A donor in a prolate valley and a parabolic well

The masses along x, y and z are 1, 1 and 10. In effective atomic units H = ½p_x² + ½p_y² + 0.05p_z² + 0.0125z² − 1/r. Enclose E, the lowest level with L_z = m = 0 and even parity under z → −z, in the 3D continuum.

Bounds are rounded outwards (lower ones down, upper ones up). Gaps and percentages come from the printed numbers.

Without the attraction the spectrum starts at E₀ = 0.025, the zero-point energy of the well.

Lowering every inverse mass to 0.1 and dropping the harmonic term leaves a Coulomb level with n = 1, so E ≥ −1/(2·0.1·1²) ≥ −5.0000. The kinetic energy contains 0.05(p_x² + p_y² + p_z²) and 0.45(p_x² + p_y²). Each can take part of the charge, as a Coulomb problem in 3 and 2 dimensions with n ≥ 1 and 1/2. Shares in the ratio 0.1 : 0.225 give E ≥ −1/0.65 ≥ −1.5385. From above, the trial function e^(−λr) with nℓ = 1s has ⟨H⟩ = 0.35λ² − λ + 0.0125/λ², and λ = 1.4 gives E ≤ −0.7076.

To prove E ≥ ε, show that H − ε has no negative eigenvalue. For a share t of the kinetic energy, write H − ε = [t(p² + λ²)/2 − 1/r] + W. The bracket is diagonal in the Sturmians, which are Coulomb functions with the common exponent λ and ⟨1/r⟩ = 1. Its entries are tλn − 1, with n = radial nodes + ℓ + 1, so only the first few are negative. W is a sum of squares ‖Xψ‖². Projecting each Xψ on a few Sturmians can only lower it, and leaves a finite matrix (Bazley–Fox).

Take t = 0.1, λ = 5.6 and ε = −1.5681, so that W = 0.45(p_x² + p_y²) + 0.0125z² + 0.0001. Drop the last term, which is positive. Let c₁ to c₈ be ψ's coefficients on (nℓ) = 1s, 2s, 3s, 3d, 4s, 4d, 5s, 5d. The bracket is nonnegative on all others, and on these it gives
  −0.44c₁² + 0.12c₂² + 0.68c₃² + 0.68c₄² + 1.24c₅² + 1.24c₆² + 1.8c₇² + 1.8c₈².
Projected on n ≤ 3, the term in p_x² + p_y² adds
  1.512(c₁ + (√2/3)c₂ − (√3/3)c₃ + (√6/3)c₄ − (1/3)c₅ + (1/3)c₆)²
  + 1.680(c₂ − (√2/2)c₅ + (√2/2)c₆)².
The term in z² adds
  7.118e-5(c₁ − 2.121c₂ + 1.732c₃ + 2.449c₄ − 0.5000c₅ − 1.000c₆)²
  + 1.779e-4(c₂ − 2.449c₃ − 1.386c₄ + 2.121c₅ + 2.546c₆ − 0.6325c₇ − 1.058c₈)².
The sum has the diagonal 1.07, 2.14, 1.19, 1.69, 2.25, 2.25, 1.80, 1.80. Eliminating c₈ down to c₁ gives the pivots 1.80, 1.80, 2.25, 1.80, 1.58, 0.876, 0.852, 0.0033. With no negative pivots, E ≥ −1.5681.

Now every square is projected on n ≤ N + 1 and ℓ ≤ max ℓ + 1. The upper bound is Rayleigh–Ritz's on n ≤ N, with its own λ, and both are checked in interval arithmetic.
N | max ℓ | functions | λ | t | lower | upper | gap/binding | seconds, given λ
1 | 0 | 1 | 6 | 0.091 | −1.65 | −0.70 | 1.0 | 0.03
2 | 1 | 2 | 5.5 | 0.099 | −1.58 | −0.70 | 0.93 | 0.03
3 | 2 | 4 | 4.5 | 0.099 | −1.07 | −0.857 | 0.23 | 0.03
5 | 4 | 9 | 4.5 | 0.094 | −0.956 | −0.901 | 0.058 | 0.04
7 | 6 | 16 | 4.5 | 0.092 | −0.934 | −0.9156 | 0.019 | 0.04
10 | 9 | 30 | 5 | 0.074 | −0.9259 | −0.9196 | 0.0067 | 0.04
14 | 13 | 56 | 6 | 0.051 | −0.9226 | −0.92109 | 0.0016 | 0.06
20 | 17 | 108 | 8 | 0.029 | −0.92167 | −0.921334 | 3.6e-4 | 0.06
28 | 21 | 198 | 10 | 0.018 | −0.921454 | −0.921367 | 9.2e-5 | 0.09
40 | 27 | 378 | 12 | 0.013 | −0.921393 | −0.9213716 | 2.3e-5 | 0.3
55 | 35 | 684 | 15 | 0.0083 | −0.9213783 | −0.9213723 | 6.3e-6 | 0.8
λ and t are only roughly tuned in each row, so a row can do worse than an earlier bound. The binding energy obeys 0.9463723 ≤ E₀ − E ≤ 0.9463783, and relative gaps use its lower end. The earlier lower bounds fall short of the best upper one by 431% (heaviest mass), 65% (split charge) and 68% (the worked projection).

At N = 28 and ε = −0.921454, W = 0.491(p_x² + p_y²) + 0.041|p_z − ½iz|² + 0.00225z² + 0.041954. Without the term in p_x² + p_y², the bound is −15; without |p_z − ½iz|², the bound is −1.22; without z², the bound is −0.92164.

Keeping only the lowest angular momenta, at N = 28 and the same λ, with t searched afresh:
max ℓ | its weight in ψ at N = 55 (uncertified) | lower | upper
0 | 0.8275 | −1.71 | −0.70
2 | 0.1447 | −1.04 | −0.866
4 | 0.0230 | −0.939 | −0.908
6 | 0.0039 | −0.9249 | −0.9183
8 | 7.1e-4 | −0.92214 | −0.92067

The best Ritz function's moments (uncertified), with the first trial's in brackets, are ⟨1/r⟩ ≈ 1.85 (1.40), ⟨x² + y²⟩ ≈ 0.933 (1.02), ⟨z²⟩ ≈ 0.0805 (0.510), ⟨p_x² + p_y²⟩ ≈ 1.47 (1.31) and ⟨p_z²⟩ ≈ 3.79 (0.653).

Other levels, bounded the same way:
sector | level | lower | upper | level − E ≥ | ≤
m = 1, even in z | 1 | −0.16527 | −0.16526 | 0.75610 | 0.75612
m = 2, even in z | 1 | −0.05213 | −0.05210 | 0.86924 | 0.86928

Varying the coefficient of z²:
coefficient of z² | E₀ | binding at least | at most
0.002 | 0.01 | 0.93222 | 0.93225
0.008 | 0.02 | 0.94173 | 0.94176
0.0125 | 0.025 | 0.94637 | 0.94638
0.032 | 0.04 | 0.95981 | 0.95984